A two-dimensional donor in a disc with a harmonic potential: hypervirial bounds

In effective atomic units, H = −½∇² − 1/r + 0.03125r² acts in the 2D continuum region r < 4, with ψ = 0 at r = 4. States go as e^(imφ). Use moments of the density to locate E, the second level with m = −3, and its force on the wall at r = R = 4, meaning −∂E/∂R at fixed potential. Levels are counted within that sector.

Bounds, including intermediate ones, are rounded outwards (lower ones down, upper ones up). Gaps come from the printed numbers.

With r = 4x and e = 32E, u = √r × (radial function) obeys −u″ + Qu = eu, where Q = (35/4)/x² − 8/x + 16x². Let ∫u² dx = 1 and w = u′(1)². For g(0) = 0, the commutator with g∂ + ∂g gives ⟨Dg⟩ = g(1)w, where Dg = ½g‴ + 2(e − Q)g′ − Q′g. So
  g = x: w = 2e + 8⟨1/x⟩ − 64⟨x²⟩
  g = x²: w = 4e⟨x⟩ − (35/2)⟨1/x⟩ + 24 − 96⟨x³⟩
  g = x³: w = 6e⟨x²⟩ − 32 + 40⟨x⟩ − 128⟨x⁴⟩
  g = x⁴: w = 8e⟨x³⟩ − (81/2)⟨x⟩ + 56⟨x²⟩ − 160⟨x⁵⟩
  g = x⁵: w = 10e⟨x⁴⟩ − 40⟨x²⟩ + 72⟨x³⟩ − 192⟨x⁶⟩
  g = x⁶: w = 12e⟨x⁵⟩ − (55/2)⟨x³⟩ + 88⟨x⁴⟩ − 224⟨x⁷⟩
  g = x⁷: w = 14e⟨x⁶⟩ + 104⟨x⁵⟩ − 256⟨x⁸⟩
  g = x⁸: w = 16e⟨x⁷⟩ + (91/2)⟨x⁵⟩ + 120⟨x⁶⟩ − 288⟨x⁹⟩
If Dg > 0 inside and g(1) ≤ 0, the two sides have opposite signs, so no level has that e. Dg is linear in e, so checking two energies excludes all between. The windows below are placed knowing the levels, from local-energy bounds.

g = x − 16x² + 112x³ − 414x⁴ + 838x⁵ − 928x⁶ + 527x⁷ − 120x⁸ has g(1) = 0 and
  x·Dg = e(2x − 64x² + 672x³ − 3312x⁴ + 8380x⁵ − 11136x⁶ + 7378x⁷ − 1920x⁸) + 288 − 3968x + 21247x² − 56768x³ + 87392x⁴ − 96000x⁵ + 115588x⁶ − 175296x⁷ + 207872x⁸ − 134912x⁹ + 34560x¹⁰.
At e = 48 that is 288 − 3872x + 18175x² − 24512x³ − 71584x⁴ + 306240x⁵ − 418940x⁶ + 178848x⁷ + 115712x⁸ − 134912x⁹ + 34560x¹⁰, which stays above 0.51 on 0 < x < 1, coming closest near x = 0.77.
At e = 58 that is 288 − 3852x + 17535x² − 17792x³ − 104704x⁴ + 390040x⁵ − 530300x⁶ + 252628x⁷ + 96512x⁸ − 134912x⁹ + 34560x¹⁰, which stays above 0.42 on 0 < x < 1, coming closest near x = 0.45.
This excludes 48 ≤ e ≤ 58.

g = 4x − 60x² + 382x³ − 1214x⁴ + 1737x⁵ − 3415x⁷ + 4599x⁸ − 2585x⁹ + 552x¹⁰ has g(1) = 0 and
  x·Dg = e(8x − 240x² + 2292x³ − 9712x⁴ + 17370x⁵ − 47810x⁷ + 73584x⁸ − 46530x⁹ + 11040x¹⁰) + 1082 − 13664x + 64447x² − 137720x³ + 130824x⁴ − 48896x⁵ + (96669/2)x⁶ − 71144x⁷ − 239780x⁸ + 958144x⁹ − 1324512x¹⁰ + 827200x¹¹ − 194304x¹².
At e = 63 that is 1082 − 13160x + 49327x² + 6676x³ − 481032x⁴ + 1045414x⁵ + (96669/2)x⁶ − 3083174x⁷ + 4396012x⁸ − 1973246x⁹ − 628992x¹⁰ + 827200x¹¹ − 194304x¹², which stays above 0.61 on 0 < x < 1, coming closest near x = 0.48.
At e = 66 that is 1082 − 13136x + 48607x² + 13552x³ − 510168x⁴ + 1097524x⁵ + (96669/2)x⁶ − 3226604x⁷ + 4616764x⁸ − 2112836x⁹ − 595872x¹⁰ + 827200x¹¹ − 194304x¹², which stays above 0.25 on 0 < x < 1, coming closest near x = 0.46.
This excludes 63 ≤ e ≤ 66.

Local-energy bounds show that the second level is the only one between e = 66 and 122, with the next Δ ≈ 71.7 higher. For each degree of g, linear programs extend chains of excluded windows inwards from those two values until the steps become small, each aimed part of the way to the known level and checked exactly. On what is left, any g with g(1) = 1 puts w between the extremes of Dg.
degree | new windows | e ≥ | e ≤ | gap/Δ | w ≥ | w ≤ | seconds
4 | 0 | 66 | 122 | 0.78 | – | – | 0.05
6 | 0 | 66 | 122 | 0.78 | – | – | 0.07
8 | 0 | 66 | 122 | 0.78 | – | – | 0.09
10 | 3 | 76 | 122 | 0.64 | – | – | 0.2
12 | 14 | 83.8 | 91.5 | 0.11 | 158 | 175 | 0.6
14 | 11 | 85.28 | 86.28 | 0.014 | 161.7 | 163.8 | 0.7
16 | 10 | 85.73 | 85.84 | 0.0015 | 162.62 | 162.84 | 0.8
The best of these give 2.6790 ≤ E ≤ 2.6825, and the force w/(2R³) = w/128 lies between 1.2704 and 1.2722.

The eigenfunction has e ≈ 85.8, ⟨1/x⟩ ≈ 1.988, ⟨x⟩ ≈ 0.5841 and ⟨x²⟩ ≈ 0.3866 (uncertified), so the first relation reads w ≈ 171.6 + 15.9 − 24.7 ≈ 163.